One qubit and two modes with anisotropic and transverse coupling

With Pauli matrices X, Y, Z and untruncated oscillators a and b, in units of a's quantum,
H = 0.5Z + a†a + 0.5b†b + [(0.4X + 0.2iY)a† + h.c.] + 0.6X(b + b†).
Bound the ground energy E from below, by sums of squares and by constraints on the ground state's moments.

Bounds are rounded outwards (lower ones down, upper ones up). Gaps and percentages come from the printed numbers, unless stated otherwise.

H is real and commutes with Z(−1)^(a†a + b†b). A Ritz state with up to 16 quanta gives E ≤ −1.028697, which is S ≈ 0.529 below the uncoupled level at −0.500. Dropping the squares A†A with A = 0.4X + 0.2iY + a and 0.5A†A with A = 1.2X + b leaves −0.92 + 0.66Z, so E ≥ −1.5800, a gap of 1.0 S.

Any other squares A†A may be dropped too, if what remains acts on the qubit alone. Letting A combine a, a†, b, b† and qubit operators of the same symmetry gives −1.1641, closing 75% of that gap. Further terms in A, the best pair first:
Zb and Zb†: −1.0753, 92% closed (in their place, the pair with Za would reach about −1.1123).
Za and Za†: −1.0663, 93% closed.

Pruned and rounded, such a certificate is H = R + Σ Qᵢⱼvᵢ†vⱼ, with Q positive semidefinite and given by its lower triangle:
v = (X, iY, a, a†, b, b†, Zb, Zb†),
Q = [0.34; −0.275, 0.657; 0.336, 0.075, 0.972; 0.064, −0.125, 0, 0.028; 0.053, 0.058, −0.021, −0.015, 0.137; 0.036, −0.08, 0.015, 0.021, −0.037, 0.025; −0.158, 0.412, 0.024, −0.067, 0.025, −0.031, 0.303; −0.02, 0.099, 0.067, −0.024, 0.031, −0.025, 0.037, 0.035].
Expanding reproduces H's terms with oscillators, for example:
Xa: 0.336 + 0.064 = 0.4
iYa: −0.075 − 0.125 = −0.2
Xb: 0.053 + 0.036 + 0.412 + 0.099 = 0.6
a†a: 0.972 + 0.028 = 1
b†b: 0.137 + 0.025 + 0.303 + 0.035 = 0.5
iYb: 0.158 − 0.02 − 0.058 − 0.08 = 0
ab: 0.015 − 0.015 = 0
b†a: −0.021 + 0.021 = 0
b²: −0.037 + 0.037 = 0
Zab: 0.067 − 0.067 = 0
What remains is R = −1.085, so E ≥ −1.085. This short version closes 90% of the first gap.

Allowing every A that is linear in the oscillators is the same as minimizing ⟨H⟩ over moments of degree 2 with all ⟨A†A⟩ ≥ 0, and gives −1.0663. An eigenstate also has ⟨[H, O]⟩ = 0, which that optimum violates. Of the most violated cases, these four gain most, with shares from unrounded bounds:
[H, Xb] = −0.6 − 0.5Xb + iYb − 0.4(Zab − Za†b) has the mean 0.099. Imposed alone, it closes 36% of what is left.
[H, Xa] = −0.4 + 0.2Z − Xa + iYa − 0.4(Za² − Za†a) has the mean 0.046. Imposed alone, it closes 2.9% of what is left.
[H, iYb] = −0.6Z + Xb − 0.5iYb − 0.8(Zab + Za†b) − 1.2(Zb² + Zb†b) has the mean 0.11. Imposed alone, it closes 1.4% of what is left.
[H, iYa] = 0.2 − 0.4Z + Xa − iYa − 0.8(Za² + Za†a) − 1.2(Zab + Zb†a) has the mean 0.035. Imposed alone, it closes under 1% of what is left.
A ground state has ⟨O†[H, O]⟩ ≥ 0 as well, since O cannot lower its energy. The cases that limit the fourth moments are
O = a²: ⟨0.8Xa†²a + 0.4iYa†²a + 2a†²a²⟩ ≤ 0.
O = ab: ⟨0.6Xa†b†a + 0.4Xa†b†b + 0.2iYa†b†b + 1.5a†b†ab⟩ ≤ 0.
O = b²: ⟨1.2Xb†²b + b†²b²⟩ ≤ 0.

In the table O runs over the products whose commutator fits the degree, and ⟨Oᵢ†[H, Oⱼ]⟩ is a positive matrix.
constraints | moments | lower bound | gap/S | time
degree 2: squares | 17 | −1.0663 | 0.071 | 10 ms
and [H, O] | 17 | −1.0377 | 0.017 | 10 ms
and O†[H, O] | 17 | −1.0377 | 0.017 | 20 ms
degree 4: squares alone | 75 | −1.0663 | 0.071 | 50 ms
and O†[H, O] for O = a², ab, b² | 75 | −1.0343 | 0.011 | 40 ms
and [H, O] | 75 | −1.0301 | 0.0027 | 40 ms
and O†[H, O] | 75 | −1.028713 | 3.0e-5 | 80 ms
Squares of degree 4 alone gain nothing, as their quartic terms cannot cancel. The solver's residuals are bounded with the ground state's ‖aᵏψ‖ ≤ 0.6ᵏ and ‖bᵏψ‖ ≤ 1.2ᵏ, which follow from taking those powers for O. Maximizing ⟨H⟩ under the last row's constraints gives E ≤ −1.017 with no trial state.

With ⟨H⟩ held below the Ritz bound, the sixth row encloses these moments of the equal mixture of ground states:
moment | first row's optimum (uncertified) | proved
⟨Z⟩ | −0.438 | [−0.47, −0.44]
⟨Xa⟩ | −0.376 | [−0.351, −0.346]
⟨iYa⟩ | 0.126 | [0.118, 0.125]
⟨Xb⟩ | −0.947 | [−0.87, −0.84]
⟨a²⟩ | 0.125 | [0.113, 0.117]
⟨a†a⟩ | 0.145 | [0.124, 0.127]
⟨b†b⟩ | 0.991 | [0.82, 0.87]